Ising model on the square-kagome lattice, with J₁, J₂, J₃, J₅, J₆ and J₇

The infinite square-kagome lattice has sites (−1,−1), (1,−1), (−1,1), (1,1) of type A and (3,0), (0,3) of type B, repeated with periods (6,0) and (0,6), with metric R² = x² + y². Each site has a spin σ = ±1, and H = Σ J σᵢσⱼ, counting each pair once, with couplings labelled by symmetry class.

class | R² | example | pairs per site
1 | 4 | (−1,1) to (1,1), A–A | 2/3
2 | 5 | (1,1) to (3,0), A–B | 4/3
3 | 8 | (−1,−1) to (1,1), A–A | 1/3
5 | 17 | (1,1) to (−3,0), A–B | 4/3
6 | 18 | (3,0) to (0,3), B–B | 2/3
7 | 20 | (1,−1) to (5,1), A–A | 2/3

Bound the ground-state energy per site, E₀, for (J₁, J₂, J₃, J₅, J₆, J₇) = (4, 3, 4, −4, 3, 1), (3, −3, 1, 2, −1, 1), (10, 2, 6, −11, −4, 5), (3, 1, 2, 1, 1, 1) and (5, 3, −1, −1, −1, 1).

With spatial averages C = ⟨σᵢσⱼ⟩, the energy per site is E = (2/3)J₁C₁ + (4/3)J₂C₂ + (1/3)J₃C₃ + (4/3)J₅C₅ + (2/3)J₆C₆ + (2/3)J₇C₇. An inequality that holds in every state of a small cluster can be averaged over all the cluster's symmetry images. That makes it a linear constraint on these moments in any configuration, periodic or not. Below, a, b, c, … are the values on a cluster's sites, in order, and brackets give the classes of their pairs. Each step adds a constraint that the last optimum violates, and minimizes E again. The steps were picked from a wider search, with the final certificate known.

For (4, 3, 4, −4, 3, 1), E = (8/3)C₁ + 4C₂ + (4/3)C₃ − (16/3)C₅ + 2C₆ + (2/3)C₇. Term by term, E ≥ −16 at the moments (C₁, C₂, C₃, C₅, C₆, C₇) = (−1, −1, −1, 1, −1, −1).
On the triangle a (0,−3), b (−3,0), c (1,1) [ac, bc in class 5; ab in 6], ⟨(a+b−c)²⟩ = 3 − 4C₅ + 2C₆ ≥ 1, as the sum is odd, so L₁ = 1 − 2C₅ + C₆ ≥ 0. It was −2 at the last optimum; now linear programming gives E ≥ −12 at (−1, −1, −1, 1, 1, −1).
On the right triangle a (1,−1), b (−1,1), c (1,1) [ac, bc in 1; ab in 3], (a+b+c)² ≥ 1 gives L₂ = 1 + 2C₁ + C₃ ≥ 0. It was −2; now E ≥ −28/3 at (−1, −1, 1, 1, 1, −1).
On (1,−1), (3,0), (5,1) [ab, bc in 2; ac in 7], (a+b+c)² ≥ 1 gives L₃ = 1 + 2C₂ + C₇ ≥ 0. It was −2; now E ≥ −8 at (−1, −1, 1, 1, 1, 1).
On (−3,0), (1,1), (0,3) [bc in 2; ab in 5; ac in 6], (b+c−a)² ≥ 1 gives L₄ = 1 + C₂ − C₅ − C₆ ≥ 0. It was −2; now E ≥ −64/9 at (−1, −1, 1, 1/3, −1/3, 1).
On (3,0), (1,1), (0,3) [ab, bc in 2; ac in 6], (a+b+c)² ≥ 1 gives L₅ = 1 + 2C₂ + C₆ ≥ 0. It was −4/3; now E ≥ −6 at (−1, −1/2, 1, 1/2, 0, 0).
The certificate is E + 6 = (13/6)L₁ + (4/3)L₂ + (2/3)L₃ + L₄ + (5/6)L₅, in which no term is negative. From above, a search of periodic cells suggests σ = −1 only at (1,−1), (−3,0), (1,1), (5,1), (0,3), (1,7), with periods (6,6), (6,−6) (12-site cell). Per cell 4 of 8, 12 of 16, 4 of 4, 4 of 16, 4 of 8 and 4 of 8 pairs are antiparallel, and the moments are (0, −1/2, −1, 1/2, 0, 0), so E₀ = −6.
Relative to the ordering energy (a uniformly random configuration’s energy minus this one’s), 6, the gap went 167%, 100%, 56%, 33%, 19%, 0, and dropping one constraint reopens it to 56% (L₁), 44% (L₂), 11% (L₃), 33% (L₄) or 19% (L₅). The simpler choice of σ = −1 only where 2x + y ≡ 3 mod 6 (6-site cell) has moments (−1, 0, 1, 0, −1, 1), so the certificate's nonzero terms are L₃ = 2 and L₄ = 2, and it lies (2/3)·2 + 2 = 10/3 above the lower bound.

For (3, −3, 1, 2, −1, 1), E = 2C₁ − 4C₂ + (1/3)C₃ + (8/3)C₅ − (2/3)C₆ + (2/3)C₇. With L₁ to L₅, E ≥ −29/3 at (−1, 1, 1, −1, 1, −1).
On (1,−1), (3,0), (1,1) [ac in 1; ab, bc in 2], (a−b+c)² ≥ 1 gives L₆ = 1 + C₁ − 2C₂ ≥ 0. It was −2; now E ≥ −19/3 at (0, 1/2, −1, −1, 1, −1).
On the sites of L₄, (a+b−c)² ≥ 1 gives L₇ = 1 − C₂ + C₅ − C₆ ≥ 0. It was −3/2; now E ≥ −16/3 at (0, 1/2, −1, −1, −1/2, −1).
On (1,−1), (−3,0), (1,1) [ac in 1; ab, bc in 5], (a+b+c)² ≥ 1 gives L₈ = 1 + C₁ + 2C₅ ≥ 0. It was −1; now E ≥ −5 at (1, 1, −1, −1, −1, −1).
On the sites of L₃, (a−b+c)² ≥ 1 gives L₉ = 1 − 2C₂ + C₇ ≥ 0. It was −2; now E ≥ −11/3 at (0, 1/2, −1, −1/2, 0, 0).
The certificate is E + 11/3 = L₆ + (2/3)L₇ + L₈ + (2/3)L₉ + (1/3)(1 + C₃). Take σ = −1 only at (3,0), (−1,1), (1,1), (5,1), (0,3), (−1,5), with periods (6,6), (6,−6) (12-site cell). Per cell 4 of 8, 4 of 16, 4 of 4, 12 of 16, 4 of 8 and 4 of 8 pairs are antiparallel, which matches the optimum, so E₀ = −11/3.
Relative to the ordering energy, 11/3, the gap went 164%, 73%, 45%, 36%, 0, and dropping one constraint reopens it to 36% (L₆), 36% (L₇), 36% (L₈) or 36% (L₉). For general couplings the multipliers are (J₁ + J₂ − J₅ − J₆ + J₇)/3 on L₂, (J₆ − 2J₂ − 2J₇)/3 on L₆, −2J₆/3 on L₇, (2J₅ + J₆)/3 on L₈, 2J₇/3 on L₉ and (J₃ + J₅ + J₆ − J₁ − J₂ − J₇)/3 on (1 + C₃). Varying J₆ alone, the proof holds for −2 ≤ J₆ ≤ −1. Below −2 the structure is beaten by σ = −1 only where x + y ≡ 0 mod 4 (12-site cell), with moments (−1, 0, 1, 0, 1, −1).

For (10, 2, 6, −11, −4, 5), E = (20/3)C₁ + (8/3)C₂ + 2C₃ − (44/3)C₅ − (8/3)C₆ + (10/3)C₇. With L₁ to L₉, E ≥ −56/3 at (−1, 0, 1, 2/3, 1/3, −1).
On the sites of L₈, (a−b+c)² ≥ 1 gives L₁₀ = 1 + C₁ − 2C₅ ≥ 0. It was −4/3; now E ≥ −14 at (0, 0, −1, 1/2, 1/2, −1).
On (−1,−1), (3,0), (1,1) [bc in 2; ac in 3; ab in 5], (a−b+c)² ≥ 1 gives L₁₁ = 1 − C₂ + C₃ − C₅ ≥ 0. It was −1/2; now E ≥ −40/3 at (−1/5, 0, −3/5, 2/5, 3/5, −1).
On a (−1,−1), b (1,−1), c (3,0), d (−1,1), e (1,1) [ab, ad, be, de in 1; bc, ce in 2; ae, bd in 3; ac, cd in 5], ⟨(a+b−c+d+e)²⟩ = 5 + 8C₁ − 4C₂ + 4C₃ − 4C₅ ≥ 1, so L₁₂ = 1 + 2C₁ − C₂ + C₃ − C₅ ≥ 0. It was −2/5; now E ≥ −13 at (0, 0, −1/2, 1/2, 1/2, −1).
The certificate is E + 13 = L₃ + (8/3)L₄ + 5L₁₀ + (7/6)L₁₁ + (5/6)L₁₂ + (7/3)(1 + C₇). Take σ = −1 only at (1,−7), (0,−3), (1,−1), (−3,0), (3,0), (−7,1), (−1,1), (1,1), (7,1), (0,3), (1,7), (1,13), with periods (6,6), (12,−12) (24-site cell). Per cell 8 of 16, 16 of 32, 6 of 8, 8 of 32, 4 of 16 and 16 of 16 pairs are antiparallel, which matches the optimum, so E₀ = −13.
Relative to the ordering energy, 13, the gap went 44%, 7.7%, 2.6%, 0, and dropping one constraint reopens it to 7.7% (L₃), 10% (L₄), 26% (L₁₀), 6.0% (L₁₁) or 2.6% (L₁₂). As C₁ = −(1/2)L₁₁ + (1/2)L₁₂, any configuration within ε of E₀ has −(3/7)ε ≤ C₁ ≤ (3/5)ε.

For (3, 1, 2, 1, 1, 1), E = 2C₁ + (4/3)C₂ + (2/3)C₃ + (4/3)C₅ + (2/3)C₆ + (2/3)C₇. With L₁ to L₁₂, E ≥ −8/3 at (−1, 0, 1, 0, −1, −1).
The certificate is E + 8/3 = (2/3)L₂ + (2/3)L₃ + (2/3)L₈ + (2/3)(1 + C₆). Take σ = −1 only at (0,−3), (−1,−1), (1,1), (5,1), (0,3), (1,5), with periods (6,6), (6,−6) (12-site cell). Per cell 8 of 8, 8 of 16, 0 of 4, 8 of 16, 8 of 8 and 8 of 8 pairs are antiparallel, which matches the optimum, so E₀ = −8/3.
Relative to the ordering energy, 8/3, dropping one constraint reopens the gap to 10% (L₂) or 50% (L₈). Dropping just L₃ costs nothing. For general couplings the multipliers are J₃/3 on L₂, 2J₇/3 on L₃, (2J₂ − 2J₇)/3 on L₅, 2J₅/3 on L₈, (2J₁ − 2J₃ − 2J₅)/3 on (1 + C₁) and (2J₆ + 2J₇ − 2J₂)/3 on (1 + C₆). Varying J₅ alone, the proof holds for 0 ≤ J₅ ≤ 1.

For (5, 3, −1, −1, −1, 1), E = (10/3)C₁ + 4C₂ − (1/3)C₃ − (4/3)C₅ − (2/3)C₆ + (2/3)C₇. With L₁ to L₁₂, E ≥ −19/3 at (−1, −2/3, 1, 0, 1/3, 1/3).
On the sites of L₆, (a+b+c)² ≥ 1 gives L₁₃ = 1 + C₁ + 2C₂ ≥ 0. It was −4/3; now E ≥ −5 at (−1, 0, 1, 0, 1, −1).
The certificate is E + 5 = (2/3)L₃ + (2/3)L₄ + (1/3)L₁₀ + L₁₃ + 2(1 + C₁) + (1/3)(1 − C₃). Take σ = −1 only where x + y ≡ 0 mod 4 (12-site cell). Per cell 8 of 8, 8 of 16, 0 of 4, 8 of 16, 0 of 8 and 8 of 8 pairs are antiparallel, which matches the optimum, so E₀ = −5.
Relative to the ordering energy, 5, the gap went 27%, 0, and dropping one constraint reopens it to 27% (L₁₃). Dropping just L₃, L₄ or L₁₀ costs nothing. The simpler choice of σ = −1 only where x + y ≡ 1, 2 mod 3 (6-site cell) has moments (−1, 0, 1, 0, 1, 1), so the certificate's nonzero term is L₃ = 2, and it lies (2/3)·2 = 4/3 above the lower bound.

The searches whose results were kept took under 0.01 s, with candidate clusters and inequalities already listed.